A lower bound from overlapping impurity models for an 11-site piece of the triangular lattice in the Hubbard model

The sites, with one orbital each, lie on a triangular grid:

 1   2
   3   4   5   6
 7   8       9
  10  11

The 17 nearest-neighbour bonds are 1–2–3–4–5–6, 7–8, 10–11, 1–3, 2–4, 3–7, 3–8, 4–8, 5–9, 6–9, 7–10, 8–10 and 8–11. The Hamiltonian is H = −t Σ hᵢⱼ + U Σ nᵢ↑nᵢ↓, where hᵢⱼ = Σσ (c†ᵢσ cⱼσ + h.c.) hops along a bond. Here t = −1 and U = 6, so energies are in units of |t|.

We bound E₀, the lowest energy of this finite lattice model with nine electrons, by writing H as small impurity models plus free electrons.

Bounds are rounded outwards (lower ones down, upper ones up). Gaps and their percentages come from the printed numbers.

The one-electron levels are −2.152, −1.839, −1.437, −1 (twice), −0.752, 0.188, 0.338, 1.876, 2.178 and 3.598, so nine free electrons leave an open shell, with three in the two orbitals at −1. The best determinant found, with Sᶻ = 3/2, gives −6.926 and a Lanczos vector of spin 1/2 over 152,460 determinants gives E₀ ≤ −8.145. The difference, 1.219, serves as the correlation energy.

Let P be the spin-summed density matrix of free electrons at a temperature τ. For τ = 2, the best of seven tried for single sites, the chemical potential is −0.93 and the occupations, each rounded from its full value, are 1.30, 1.22, 1.13, 1.02 (×2), 0.96, 0.73, 0.69, 0.40, 0.35 and 0.19. In P, site i is tied to just one other orbital, its bath fᵢ ∝ Σ Pᵢⱼcⱼ over j ≠ i. Since 6n↑n↓ = 3(n − 1)² + 3(n − 1), we take from H, for each site, the two-orbital piece 3(nᵢ − 1)² − vΣσ(c†ᵢσfᵢσ + h.c.) + a(nᵢ − 1) + b(Σσ f†ᵢσfᵢσ − 1), with fᵢ normalized. What remains has no interaction, and the lowest energies of all the parts add up to a lower bound, although the fᵢ overlap. A piece's lowest energy is taken over all electron numbers. Below, fᵢ is row i of 100P, rounded and without its smallest entries, for the first of the equivalent sites; v, a and b are tuned; and the slack is the piece's mean in the symmetry-averaged trial state less its bound.

sites | fᵢ ∝ | v | a | b | energy ≥ | slack
1 | −21c₂ − 20c₃ + 3c₄ + 2c₈ | 0.63 | 2.3 | 0.33 | −0.6288 | 0.189
2 | −21c₁ − 20c₄ − 19c₃ + 3c₈ + 2c₇ | 0.68 | 2.22 | 0.36 | −0.6773 | 0.184
3 | −20c₁ − 20c₇ − 19c₂ − 19c₄ − 19c₈ + 3c₁₀ + 2c₅ + 2c₁₁ | 0.95 | 2.01 | 0.58 | −1.0274 | 0.162
4 | −22c₅ − 20c₂ − 20c₈ − 19c₃ + 3c₁ + 3c₇ + 2c₁₀ | 0.81 | 2.18 | 0.46 | −0.8524 | 0.168
5 | −22c₄ − 21c₆ − 21c₉ + 2c₃ | 0.7 | 2.22 | 0.37 | −0.7048 | 0.192
6, 9 | −21c₅ − 21c₉ | 0.58 | 2.24 | 0.29 | −0.5474 | 0.126
7 | −20c₃ − 20c₁₀ − 19c₈ + 3c₄ + 3c₁₁ + 2c₂ | 0.73 | 2.26 | 0.39 | −0.7550 | 0.143
8 | −20c₄ − 20c₁₁ − 19c₃ − 19c₇ − 19c₁₀ + 3c₂ + 2c₁ | 0.89 | 1.98 | 0.52 | −0.9341 | 0.171
10 | −21c₁₁ − 20c₇ − 19c₈ + 3c₃ + 2c₄ | 0.65 | 2.18 | 0.34 | −0.6312 | 0.139
11 | −21c₁₀ − 20c₈ + 3c₇ + 2c₃ | 0.67 | 2.32 | 0.35 | −0.6830 | 0.114

The 11 pieces add up to at least −7.9888. H's one-body matrix less theirs has eigenvalues e = −3.1009, −2.8366, −2.6227, −2.5648, −2.5640, −2.5605, −2.5560, −2.4663, −2.4569, −2.4053 and −2.2960, and the remainder is Σ e(n − 1) over those orbitals, plus (U/2)(9 − 11) = −6. With 9 electrons Σ e(n − 1) is at least 3.615, so E₀ ≥ −6 + 3.615 − 7.9888 = −10.3738. The 11 pieces' slacks add up to 1.714, which is 77% of the 2.2288 between this and the upper bound.

With P unrounded, τ sets how far the baths reach. A piece can also be a bond with its baths (orthogonalized to it and each other), any one-body terms and tuned shares of U. Each bound is found and verified in about 0.2 s for sites and 1.7 s for bonds, and gaps are shares of the correlation energy.

τ | neighbours' share of Σ Pᵢⱼ², i ≠ j | E₀ ≥ from 11 sites | gap | E₀ ≥ from 17 bonds | gap
0.1 | 75% | −11.888 | 307% | −9.901 | 144%
0.2 | 78% | −11.389 | 266% | −9.785 | 135%
0.3 | 81% | −11.085 | 241% | −9.682 | 126%
0.5 | 86% | −10.771 | 215% | −9.541 | 115%
0.7 | 91% | −10.534 | 196% | −9.462 | 108%
1 | 95% | −10.326 | 179% | −9.428 | 105%
2 | 99% | −10.272 | 174% | −9.469 | 109%

Without baths, the bounds and gaps are −13.855 (468%) for sites, −12.626 (368%) for bonds, −10.588 (200%) for triples and −9.633 (122%) for connected sets of four. At best, −9.428 ≤ E₀ ≤ −8.145. At other U, the best of those temperatures give:

U | best determinant | E₀ ≤ | τ | E₀ ≥ from sites | gap | τ | E₀ ≥ from bonds | gap
0.5 | −12.9715 | −13.0120 | 0.1 | −13.2443 | 574% | 0.1 | −13.0912 | 196%
1 | −12.109 | −12.259 | 1 | −12.754 | 330% | 0.1 | −12.469 | 140%
2 | −10.498 | −10.984 | 1 | −11.865 | 181% | 0.7 | −11.489 | 104%
4 | −8.065 | −9.198 | 1 | −10.808 | 142% | 1 | −10.168 | 86%
8 | −6.399 | −7.507 | 2 | −9.962 | 222% | 1 | −8.983 | 133%